Stability against breakup of charges (+2, +2, −1, −1, −1) of masses (5, 5, 5, 5, 1)

Five point charges move in continuous three-dimensional space, with H = Σ pᵢ²/2mᵢ + Σᵢ<ⱼ qᵢqⱼ/rᵢⱼ and ħ = 1. Particles 1 to 5 have charges +2, +2, −1, −1, −1 and masses 5, 5, 5, 5, 1. E is the bottom of the spectrum, at zero total momentum, with identical particles symmetric in space. Labels such as 13 name groups of particles. Is there a bound state, and by how much?

All bounds are rounded outwards (lower ones down, upper ones up), with T rounded up. Percentages come from the printed numbers and, except the first trial function's, are rounded down.

By the HVZ theorem the continuum starts at the lowest breakup into two fragments. A trial energy proves binding only against lower bounds on those. A fragment with no attraction counts as 0, and a pair with attraction −g/r and ν = 1/mᵢ + 1/mⱼ has −g²/(2ν). Triples are bounded below by a verified local energy (Barta) or by their pairs, and quadruples by a splitting into triples. Upper bounds come from Gaussians or from their own breakups. Rounded outwards:
13, 14, 23, 24: g = 2, ν = 0.4, energy −5
15, 25: g = 2, ν = 1.2, energy [−1.6667, −1.6666]
123, 124: [−5.0083, −5.0000], not shown to be below its pair 13
125: [−1.6689, −1.6666], not shown to be below its pair 15
134, 234: [−7.3667, −7.3549], at least 47% below its pair 13
135, 145, 235, 245: [−5.4919, −5.4816], at least 9.6% below its pair 13
1234: [−10.8055, −10.0000]
1235, 1245: [−6.9588, −6.6666]
1345, 2345: [−7.4256, −7.3549]

The breakups, up to symmetry, are:
fragments | their charges | energy
135 + 24 | 0, +1 | [−10.4919, −10.4816]
1234 + 5 | +2, −1 | [−10.8055, −10.0000]
134 + 25 | 0, +1 | [−9.0334, −9.0215]
1345 + 2 | −1, +2 | [−7.4256, −7.3549]
1235 + 4 | +2, −1 | [−6.9588, −6.6666]
123 + 45 | +3, −2 | [−5.0083, −5.0000]
125 + 34 | +3, −2 | [−1.6689, −1.6666]
345 + 12 | −3, +4 | 0
The threshold is in [−10.8055, −10.4816]. If the lowest breakup has oppositely charged fragments, their 1/r tail binds them. So it's enough to get below the breakups whose fragments aren't oppositely charged, which lie at or above −10.4919 (135 + 24).

A first trial function is exp(−Σ aᵢⱼrᵢⱼ²), with a₁₃ = a₁₄ = a₂₃ = a₂₄ = 2.0, a₁₅ = a₂₅ = 0.34 and the rest zero. Its kinetic energy is (3/2)Σaν ≈ (3/2)(4 × 2.0 × 0.4 + 2 × 0.34 × 1.2) ≈ 6.02. Each ⟨1/r⟩ is √(8/(πΩ)), where Ω is the pair's resistance in a network of conductances aᵢⱼ: Ω₁₂ = 0.4608, Ω₁₃ = Ω₁₄ = Ω₂₃ = Ω₂₄ = 0.3652, Ω₁₅ = Ω₂₅ = 1.586, Ω₃₄ = 0.5000, Ω₃₅ = Ω₄₅ = 1.721. The potential energy is 4 × 2.351 − 8 × 2.641 − 4 × 1.267 + 2.257 + 2 × 1.216 ≈ −12.10. The total, about −6.08, is 44% short of −10.8055.

Sums of such Gaussians, symmetrized and with every aᵢⱼ locally optimized as a random search adds terms, under a growing cap on their widths, give in ball arithmetic the upper bounds U. Margins are relative, and rounded down.
Gaussians | U | margin below −10.8055 | below −10.4816 (no proof) | seconds
1 | −9.38 | −13.2% | −10.6% | 0.05
4 | −10.31 | −4.59% | −1.64% | 0.2
12 | −10.47 | −3.11% | −0.111% | 0.9
35 | −10.5312 | −2.54% | 0.473% | 2.6
100 | −10.5452 | −2.41% | 0.606% | 8.1
300 | −10.5475 | −2.39% | 0.628% | 40

U first passes −10.4919 with 35 Gaussians, so the system is bound. But U doesn't get below −10.8055, so no least binding energy is proved. A separate splitting of H into triples gives E ≥ −13.354, so the binding energy is at most 2.88.

In the last trial state (⟨1/r⟩ is rounded so as to raise the energy, and ⟨r⟩ is uncertified):
pairs | qᵢqⱼ | ⟨1/r⟩ | ⟨r⟩ | ⟨r⟩ of the pair alone
12 | +4 | 0.58402 | 2.37 | –
13, 14, 23, 24 | −2 | 2.7805 | 1.33 | 0.300
15, 25 | −2 | 0.86709 | 1.86 | 0.900
34 | +1 | 0.63638 | 2.35 | –
35, 45 | +1 | 0.82245 | 1.87 | –
Its potential energy is thus V ≤ −21.095, and its kinetic energy is found to be T ≤ 12.443/m₁ + 12.443/m₂ + 12.294/m₃ + 12.294/m₄ + 0.65304/m₅. For other masses the same state, best dilated, gives E ≤ −V²/(4T). That proves binding if it's below each breakup whose fragments don't have opposite charges, since a 1/r tail binds any that do. For a fragment of three or more, lighter particles keep the lower bound, and ones f times as heavy at worst multiply it by f. For example:
change | T | E ≤ | those breakups ≥ | verdict
m₁ × 0.97 | 10.625 | −10.470 | −10.492 (135 + 24) | undecided
m₁ × 1.03 | 10.476 | −10.619 | −10.657 (135 + 24) | undecided
m₃ × 0.97 | 10.624 | −10.471 | −10.492 (135 + 24) | undecided
m₃ × 1.03 | 10.477 | −10.618 | −10.657 (135 + 24) | undecided
m₅ × 0.97 | 10.569 | −10.526 | −10.492 (13 + 245) | bound
m₅ × 1.03 | 10.529 | −10.566 | −10.657 (13 + 245) | undecided
m₁ and m₂ × 0.97 | 10.702 | −10.395 | −10.416 (13 + 245) | undecided
m₁ and m₂ × 1.03 | 10.403 | −10.694 | −10.731 (13 + 245) | undecided
m₃ and m₄ × 0.97 | 10.700 | −10.397 | −10.416 (13 + 245) | undecided
m₃ and m₄ × 1.03 | 10.405 | −10.691 | −10.731 (13 + 245) | undecided